Thermal correlation of the spin-½ XXZ model on the Lieb lattice at T = 25

The infinite Lieb lattice has sites A, B and C in each cell (x,y). The bonds are A–B, A–B(−1,0), A–C, A–C(0,−1) and their translates, where a bare letter means cell 0. Each site has Pauli matrices X, Y, Z, and H is the sum of −XᵢXⱼ − YᵢYⱼ − 4 ZᵢZⱼ over bonds. Bound ⟨Z₁Z₂⟩, where spin 1 is on A and spin 2 is on B, in any equilibrium state at temperature T = 25 that has all of H's symmetries.

Bounds are rounded outwards (lower ones down, upper ones up), unless marked "about". Gaps come from the printed numbers.

In equilibrium no local operator a can lower the free energy, which gives the energy–entropy balance ⟨a†[H,a]⟩/T ≥ ⟨a†a⟩ ln(⟨a†a⟩/⟨aa†⟩). The right side is convex, and so at least its tangent (1 + t)⟨a†a⟩ − c⟨aa†⟩ whenever c ≥ eᵗ.

Number the nearby sites 3 = B(−1,0), 4 = C, 5 = C(0,−1), 6 = A(1,0). Then [H, X₁] = 2iZ₁Y₂ − 8iY₁Z₂ + 2iZ₁Y₃ − 8iY₁Z₃ + 2iZ₁Y₄ − 8iY₁Z₄ + 2iZ₁Y₅ − 8iY₁Z₅ and [H, Z₁] = 2iY₁X₂ − 2iX₁Y₂ + 2iY₁X₃ − 2iX₁Y₃ + 2iY₁X₄ − 2iX₁Y₄ + 2iY₁X₅ − 2iX₁Y₅, and so on. Symmetry, with complex conjugation, reduces the averages needed below to m₁ = ⟨Z₁Z₂⟩, m₂ = ⟨X₁X₂⟩, m₃ = ⟨Z₁Z₆⟩, m₄ = ⟨Z₂Z₃⟩, m₅ = ⟨Z₂Z₄⟩, m₆ = ⟨X₁X₆⟩, m₇ = ⟨X₂X₃⟩ and m₈ = ⟨X₂X₄⟩. Each inequality is scaled to whole numbers.

For a lower bound:
a = X₁X₂ − Y₁Y₂ has ⟨a†a⟩ = 2 + 2m₁, ⟨aa†⟩ = 2 + 2m₁ and ⟨a†[H,a]⟩ = 64m₁ + 16m₂ + 16m₃ + 16m₄ + 32m₅, and with t = 0, c = 1 gives 4m₁ + m₂ + m₃ + m₄ + 2m₅ ≥ 0.
a = X₂ + X₁ + iY₁Z₂ + iZ₁Y₂ has ⟨a†a⟩ = 4 − 4m₁ + 8m₂, ⟨aa†⟩ = 4 + 4m₁ and ⟨a†[H,a]⟩ = −24 + 88m₁ − 16m₂ − 16m₃ − 16m₄ − 32m₅ + 8m₆ + 8m₇ + 16m₈, and with t = 1/8, c = 17/15 gives −139 + 1883m₁ − 1446m₂ − 96m₃ − 96m₄ − 192m₅ + 48m₆ + 48m₇ + 96m₈ ≥ 0.
a = X₂ − X₁ − iY₁Z₂ + iZ₁Y₂ has ⟨a†a⟩ = 4 − 4m₁ − 8m₂, ⟨aa†⟩ = 4 + 4m₁ and ⟨a†[H,a]⟩ = −40 + 104m₁ + 112m₂ − 16m₃ − 16m₄ − 32m₅ − 8m₆ − 8m₇ − 16m₈, and with t = −1/4, c = 11/14 gives −255 + 1803m₁ + 1834m₂ − 112m₃ − 112m₄ − 224m₅ − 56m₆ − 56m₇ − 112m₈ ≥ 0.
Added with weights 1199, 7, 5, these make −2248 + 26992m₁ + 247m₂ − 33m₃ − 33m₄ − 66m₅ + 56m₆ + 56m₇ + 112m₈ ≥ 0. As no m exceeds 1 in size, m₁ ≥ 235/3856, about 0.061.

For an upper bound:
a = X₁X₂ + Y₁Y₂ has ⟨a†a⟩ = 2 − 2m₁, ⟨aa†⟩ = 2 − 2m₁ and ⟨a†[H,a]⟩ = 64m₁ + 16m₂ − 16m₃ − 16m₄ − 32m₅, and with t = 0, c = 1 gives 4m₁ + m₂ − m₃ − m₄ − 2m₅ ≥ 0.
a = X₂ + X₁ − iY₁Z₂ − iZ₁Y₂ has ⟨a†a⟩ = 4 + 4m₁, ⟨aa†⟩ = 4 − 4m₁ + 8m₂ and ⟨a†[H,a]⟩ = 24 + 88m₁ + 32m₂ + 16m₃ + 16m₄ + 32m₅, and with t = 1/2, c = 5/3 gives 61 − 343m₁ + 548m₂ + 24m₃ + 24m₄ + 48m₅ ≥ 0.
a = X₂ − X₁ + iY₁Z₂ − iZ₁Y₂ has ⟨a†a⟩ = 4 + 4m₁, ⟨aa†⟩ = 4 − 4m₁ − 8m₂ and ⟨a†[H,a]⟩ = 40 + 104m₁ + 32m₂ + 16m₃ + 16m₄ + 32m₅, and with t = 1, c = 11/4 gives 115 − 371m₁ − 518m₂ + 16m₃ + 16m₄ + 32m₅ ≥ 0.
Added with weights 286, 7, 8, these make 1347 − 4225m₁ − 22m₂ + 10m₃ + 10m₄ + 20m₅ ≥ 0. As no m exceeds 1 in size, m₁ ≤ 1409/4225, about 0.333.

Imposing this for every a on k connected sites, at 12 equally spaced t up to ±0.6875, with stationarity and positive density matrices on k + 1 sites, is a semidefinite program. Gaps are relative to a 14-site cluster's uncertified 0.16.
k | shapes of k sites | unknown averages | m₁ ≥ | m₁ ≤ | gap | time
1 | 2 | 2 | −0.145 | 1.000 | 716% | 0.1 s
2 | 1 | 8 | 0.085 | 0.303 | 136% | 0.1 s
3 | 3 | 42 | 0.128 | 0.189 | 38% | 2 s

At k = 3, the range is [−0.981, 1.000] without the balance inequalities, [0.128, 0.347] with only the negative t, [0.106, 0.189] with only the positive t, and [0.127, 0.192] with four t up to ±0.5625. Leaving out stationarity changes neither end by as much as 0.001. At other temperatures, with the t spaced to suit, it is [0.038, 0.042] at T = 100, [0.073, 0.085] at T = 50, [0.186, 0.464] at T = 25/2 and [0.227, 0.844] at T = 25/4.